Order of two Bloch levels at Z in a tetragonal lattice with space group P42₁2

A particle in the infinite continuum has H = −∇² + V, with

V = 0.2 C₁ − 0.1 C₂ − 0.1 C₃
C₁ = cos z
C₂ = cos x sin 2z − cos y sin 2z
C₃ = sin 2x sin y + sin x sin 2y

The coordinates are the phases bᵢ·r of the cell's reciprocal basis, so ∇² = ∂x² + ∂y² + 0.75∂z², with energies in units of ħ²b₁²/2m. Reciprocal vectors G = (h, j, l) have integer entries, and |G|² = h² + j² + 0.75l².

At Bloch vector k = (0, 0, 1/2), sector A is even under (x, y, z) → (−y + π, x + π, z), and odd under (−x + π, y + π, −z). Sector B is even under (−x + π, y + π, −z) and (−y, −x, −z). Bound their lowest levels, E_A and E_B, and Δ = E_B − E_A.

Bounds are rounded outwards (lower ones down, upper ones up). Percentages and bounds on Δ come from the printed numbers.

Term by term V ≥ −(0.2×1 + 0.1×2 + 0.1×2) = −0.6, and subdividing the cell proves V ≥ v = −0.354.

Sector A has symmetrized waves of kinetic energy 0.1875, 1.1875, 1.6875, …, of which nine are needed.

function | kinetic energy t | mean square
f₁ = sin(z/2) | 0.1875 | 1/2
f₂ = cos x cos(z/2) − cos y cos(z/2) | 1.1875 | 1/2
f₃ = sin(3z/2) | 1.6875 | 1/2
f₄ = cos x cos(3z/2) − cos y cos(3z/2) | 2.6875 | 1/2
f₅ = sin(5z/2) | 4.6875 | 1/2
f₆ = sin 2x sin y sin(z/2) + sin x sin 2y sin(z/2) | 5.1875 | 1/4
f₇ = cos x cos(5z/2) − cos y cos(5z/2) | 5.6875 | 1/2
f₈ = sin 2x sin y sin(3z/2) + sin x sin 2y sin(3z/2) | 6.6875 | 1/4
f₉ = cos x cos(7z/2) − cos y cos(7z/2) | 10.1875 | 1/2

C₁f₁ = −(1/2) f₁ + (1/2) f₃
C₂f₁ = (1/2) f₄ − (1/2) f₇
C₃f₁ = f₆
Vf₁ = −0.1 f₁ + 0.1 f₃ − 0.05 f₄ − 0.1 f₆ + 0.05 f₇
C₁f₃ = (1/2) f₁ + (1/2) f₅
C₂f₃ = (1/2) f₂ − (1/2) f₉
C₃f₃ = f₈
Vf₃ = 0.1 f₁ − 0.05 f₂ + 0.1 f₅ − 0.1 f₈ + 0.05 f₉

So f₁ has energy θ = 0.1875 − 0.1 = 0.0875, and squared couplings (after normalization) w₃ = 0.1² = 0.01, w₄ = 0.05² = 0.0025, w₆ = 0.1²/2 = 0.005 and w₇ = 0.05² = 0.0025. Orthogonal to f₁ and f₃, H ≥ t + v ≥ 1.1875 − 0.354 = 0.8335. So E = 0.0786 is a lower bound if the Schur complement of H − E on f₁ and f₃ is nonnegative. Each other function lowers that by at most the product of its couplings over t + v − E, which leaves 1/2 × [[a, b], [b, c]], with
a = 0.0089 − 0.0025/2.2549 − 0.005/4.7549 − 0.0025/5.2549 ≥ 0.00626
c = 1.6089 − 0.0025/0.7549 − 0.01/4.2549 − 0.005/6.2549 − 0.0025/9.7549 ≥ 1.60218
b = 0.1
As a > 0 and ac ≥ b², E_A ≥ 0.0786. From above, f₁ + u f₃ has energy (0.0875 + 0.2 u + 1.6875 u²)/(1 + u²), and u = −0.062 gives E_A ≤ 0.0813.

Sector B starts at t = 0.1875, 1.1875, 1.6875, …, of which nine are needed.

function | t | mean square
g₁ = cos(z/2) | 0.1875 | 1/2
g₂ = cos x sin(z/2) − cos y sin(z/2) | 1.1875 | 1/2
g₃ = cos(3z/2) | 1.6875 | 1/2
g₄ = cos x sin(3z/2) − cos y sin(3z/2) | 2.6875 | 1/2
g₅ = cos(5z/2) | 4.6875 | 1/2
g₆ = sin 2x sin y cos(z/2) + sin x sin 2y cos(z/2) | 5.1875 | 1/4
g₇ = cos x sin(5z/2) − cos y sin(5z/2) | 5.6875 | 1/2
g₈ = sin 2x sin y cos(3z/2) + sin x sin 2y cos(3z/2) | 6.6875 | 1/4
g₉ = cos x sin(7z/2) − cos y sin(7z/2) | 10.1875 | 1/2

C₁g₁ = (1/2) g₁ + (1/2) g₃
C₂g₁ = (1/2) g₄ + (1/2) g₇
C₃g₁ = g₆
Vg₁ = 0.1 g₁ + 0.1 g₃ − 0.05 g₄ − 0.1 g₆ − 0.05 g₇
C₁g₃ = (1/2) g₁ + (1/2) g₅
C₂g₃ = (1/2) g₂ + (1/2) g₉
C₃g₃ = g₈
Vg₃ = 0.1 g₁ − 0.05 g₂ + 0.1 g₅ − 0.1 g₈ − 0.05 g₉

Here θ = 0.1875 + 0.1 = 0.2875, and w₃ = 0.1² = 0.01, w₄ = 0.05² = 0.0025, w₆ = 0.1²/2 = 0.005 and w₇ = 0.05² = 0.0025. Keeping g₁ and g₃, with E = 0.2775 below 1.1875 − 0.354:
a = 0.01 − 0.0025/2.056 − 0.005/4.556 − 0.0025/5.056 ≥ 0.00719
c = 1.41 − 0.0025/0.556 − 0.01/4.056 − 0.005/6.056 − 0.0025/9.556 ≥ 1.40195
b = 0.1
As a > 0 and ac ≥ b², E_B ≥ 0.2775. From above, g₁ + u g₃ has energy (0.2875 + 0.2 u + 1.6875 u²)/(1 + u²), and u = −0.071 gives E_B ≤ 0.2804.

So far 0.1962 ≤ Δ ≤ 0.2018, which already puts A lower. Now let P project on a sector's n functions of least kinetic energy, listed above or not. Ritz's upper bound ignores the rest. Schur's lower bound keeps the couplings to them, but lowers V to −0.354 among them. Aronszajn's lowers W = V + 0.354 ≥ 0 to WP(PWP)⁻¹PW, and also bounds the second level, which Temple's inequality needs.

sector | n | Ritz (upper) | Schur | Aronszajn | Temple | (upper − best lower)/splitting | time
A | 1 | 0.088 | 0.076 | 0.077 | 0.060 | 5.5% | 4 ms
A | 3 | 0.0813 | 0.0786 | 0.0786 | 0.0728 | 1.4% | 4 ms
A | 7 | 0.0803 | 0.0787 | 0.0787 | 0.0738 | 0.80% | 4 ms
A | 16 | 0.0788115 | 0.0788093 | 0.0788093 | 0.0787934 | 0.0011% | 5 ms
B | 1 | 0.288 | 0.275 | 0.275 | 0.250 | 6.5% | 4 ms
B | 3 | 0.2804 | 0.2775 | 0.2775 | 0.2676 | 1.5% | 4 ms
B | 7 | 0.2794 | 0.2777 | 0.2777 | 0.2700 | 0.85% | 5 ms
B | 16 | 0.2778869 | 0.2778841 | 0.2778841 | 0.2778542 | 0.0014% | 5 ms

Hence 0.1990726 ≤ Δ ≤ 0.1990776, and A is lower. Among all the levels at this k (uncertified), E_A is band 1 and E_B is band 2.

First-order perturbation theory gives Δ = 0.2. Second order gives 0.0875 − 0.01/1.5 − 0.0025/2.5 − 0.005/5 − 0.0025/5.5 ≈ 0.07838 for A, which is provably too low, by about 0.22% of |Δ|. For B it gives 0.2875 − 0.01/1.5 − 0.0025/2.5 − 0.005/5 − 0.0025/5.5 ≈ 0.27838, which is provably too high, by about 0.25% of |Δ|.

Against E_B ≈ 0.277884 (from a more precise calculation), at n = 7 the Ritz value, 0.279321, is 0.001437 too high and the Schur bound, 0.277757, is 0.000127 too low. The omitted part of the state has mean kinetic energy 5.3 and mean potential 0.06 (uncertified), where the bound assumes −0.354. Giving every omitted function the least of their kinetic energies, 4.6875, makes the Schur bound 0.277507, which multiplies its error by 3.0. Using the floor −0.6 instead makes the Schur bound 0.277671, which multiplies its error by 1.7.